Barta's bound for the XXZ model on a 7-site fragment of the square lattice

For 7 spins 1/2, H = Σ (SᵢˣSⱼˣ + SᵢʸSⱼʸ + 0.5 SᵢᶻSⱼᶻ) over 8 bonds: 1–2, 1–4, 2–5, 3–4, 3–6, 4–5, 4–7, 6–7. Bound the lowest energy E with total Sᶻ = 1/2, and the step from E to the lowest energy with Sᶻ = 3/2.

Bounds are rounded outwards (lower ones down, upper ones up) unless marked “about”, and the stars' minima are rounded down. Errors and the step's range come from the printed bounds.

Rotating the sublattice {2,4,6} by π about z (Marshall) makes every exchange element −1/2, so E ≥ min Hψ/ψ for any ψ > 0 on the 35 configurations with 3 spins down. If a counts antiparallel bonds, ψ = 1 has Hψ/ψ = 1 − 0.75a. As a is at most 8 and averages 8×2×3×4/(7×6) = 32/7, −5 ≤ E ≤ −2.428.

Take ψ = tᵃ with t = 1.25. Exchanging an antiparallel bond's spins adds −½t^(the change in a) to the diagonal energy. The worst configuration at each a:
a | configurations | down spins of the worst | Hψ/ψ
8 | 1 | {2,4,6} | −1 − ½(4t⁻² + 4t⁻⁴) ≥ −3.100
6 | 10 | {1,5,6} | −0.5 − ½(4 + 2t⁻²) ≥ −3.140
4 | 22 | {1,3,4} | −½(4t²) ≥ −3.125
2 | 2 | {1,2,5} | 0.5 − ½(2t²) ≥ −1.063
So E ≥ −3.140. Raising t worsens the row a = 4, and lowering it a = 6. Numerically, those values of a hold 31% and 50% of the true state's weight.

For comparison, a star of d bonds with Sᶻ = m has its lowest level at −Δ/4 − ½√((d+1)²/4 + (Δ² − 1)m²) if |m| ≤ (d − 1)/2, where Δ = 0.5 is the zz coupling. Its polarized states, at Δd/4, lie higher. H is the sum of the stars of 2 and 4 bonds around {2,4,6}, with the minima −0.125 − ½√(1.5² − 0.75×0.5²) and −0.125 − ½√(2.5² − 0.75×0.5²), so E ≥ −2×0.844 − 1.357 = −3.045.

The eigenvector certifies −2.88300 ≤ E ≤ −2.88299. Barta's and Rayleigh's bounds, each optimized, with parameters counted after symmetry and errors relative to that upper end:
  tᵃ (1 parameter): −3.138 (8.8%) and −2.790 (3.2%)
  a factor per bond and site (4 parameters): −2.949 (2.3%) and −2.850 (1.1%)
  + pairs at distance 2 (6 parameters): −2.902 (0.66%) and −2.88264 (0.012%)
  + all pairs (6 parameters): −2.902 (0.66%) and −2.88264 (0.012%)
Rayleigh's best t is about 1.333, and at its unrounded value Barta's bound is about −3.6.

With 2 spins down, such functions give [−2.108146, −2.108144]. So by them alone the step lies between −2.108146 + 2.88264 = 0.774494 and −2.108144 + 2.902 = 0.793856. That sector's eigenvector certifies [−2.108145, −2.108144], and the two eigenvectors narrow the difference to [0.774845, 0.774856].